Six bosons on Haldane's sphere at 2l = 10 with Coulomb repulsion

N = 6 bosons share the 11 orbitals of one Landau level on a sphere, a finite shell with l = 5. That is the value 2l = 2 N − 2 of Laughlin's ν = 1/2 state. With n_m the number of pairs of angular momentum 2l − m (m even), and Haldane's pseudopotentials V_m as coefficients,
H = 0.9674 n₀ + 0.3812 n₂ + 0.2936 n₄ + 0.2576 n₆ + 0.2406 n₈ + 0.2343 n₁₀.
These are the rounded values for 1/r (in units of e²/εℓ) in the n = 0 Landau level, with r the chord in magnetic lengths ℓ and radius √5. There is no neutralizing background. Bound the ground-state energy E.

Bounds are rounded outwards (lower ones down, upper ones up), and the certificate's constant down. Gaps come from the printed numbers.

The 6 numbers n_m ≥ 0 sum to 15. Spread evenly over the pair states they give 7.811, the mean energy of all 8,008 states. The occupations 10020002001 of the L_z orbitals give E ≤ 6.213. An unrestricted condensate (0.1 s) gives E ≤ 6.820. The best vector in 338 occupation states (20 ms) gives E ≤ 4.841. Gaps to the best upper bound are given as shares of the 2.970 gained below that mean.

Minimizing ⟨H⟩ over mean n_m, under conditions that every state obeys, bounds E from below. The rank-k density multipole has the square G_k = 6 + 2 Σ R_k(m) n_m ≥ 0, where the 6j symbol in R_k(m) = 11(−1)^m{5 5 10−m; 5 5 k} makes it a polynomial in x = (10 − m)(11 − m)/60 − 1: R₁ = x, R₂ = (60 x² + x − 20)/39.
With G₁ alone, the minimum 4.666 has n₂ = 3 and n₄ = 12, where R₁ ≈ 0.200, −0.300 and G₁ = 0. Dually, with rounded multipliers, every V_m ≥ 0.3461 + 0.1752 R₁, and Σ R_k n_m ≥ −3, so E ≥ 15·0.3461 − 3·0.1752 ≥ 4.665.
With G₁ and G₂ alone, the minimum 4.810 has n₂ = 37/6, n₄ = 46/7 and n₁₀ = 95/42, where R₂ ≈ −0.446, −0.382, 1.000 and G₁ = G₂ = 0. Dually, again with rounded multipliers, every V_m ≥ 0.3667 + 0.1815 R₁ + 0.0490 R₂, so E ≥ 15·0.3667 − 3·0.2305 ≥ 4.809.
Each row gives the bound, and the multipole that its minimum violates most, both from unrounded n_m.
conditions | E ≥ | gap | worst multipole | time
G_k, k ≤ 1 | 4.666 | 5.9% | G₂ = −5.8 | <1 ms
G_k, k ≤ 2 | 4.810 | 1.0% | all ≥ 0 | <1 ms
Onsager's choice, subtracting the potential's own multipole expansion, gives 4.060 (gap 26%).

A rounded certificate for the full linear program subtracts
0.0907 G₁ + 0.0245 G₂
from H, leaving the constant −0.69120 and pair energies ≥ 0.36670. So E ≥ 15·0.36670 − 0.69120 ≥ 4.809. The best trial state's excess of 0.032 over that sits, by unrounded values, in G₂ (49%), n₆ (37%) and n₈ (11%), with the other 3% in smaller terms. The unrounded certificate, which isn't printed, proves the stronger 4.810.

In all, 4.810 ≤ E ≤ 4.841, with the lower bound from the unrounded certificate.

The mean n_m at each optimum, and the structure factor from all the unrounded n_m (uncertified):
m | x | spread evenly | linear program | best trial
0 | 0.83 | 4.77 | 0 | 0.0005
2 | 0.20 | 3.86 | 6.17 | 7.21
4 | −0.30 | 2.95 | 6.57 | 3.29
6 | −0.67 | 2.05 | 0 | 2.71
8 | −0.90 | 1.14 | 0 | 1.48
10 | −1.00 | 0.23 | 2.26 | 0.32
G_k/6 for k = 1, …, 10, linear program: 0, 0, 0.38, 2.41, 0.29, 2.26, 1.39, 2.61, 0.54, 1.79.
Best trial: 0.00, 0.11, 0.54, 1.31, 1.80, 1.79, 1.57, 1.52, 1.52, 1.55.

Adding ⟨H⟩ ≤ 4.841 and extremizing each quantity proves that every ground state has ⟨n₀⟩ ≤ 0.08, 5.91 ≤ ⟨n₂⟩ ≤ 7.53, 1.45 ≤ ⟨G₅⟩ ≤ 14.55 and G₁ ≤ 0.341. As L(L + 1) = 30 G₁, its angular momentum is L ≤ 2, out of a possible 30.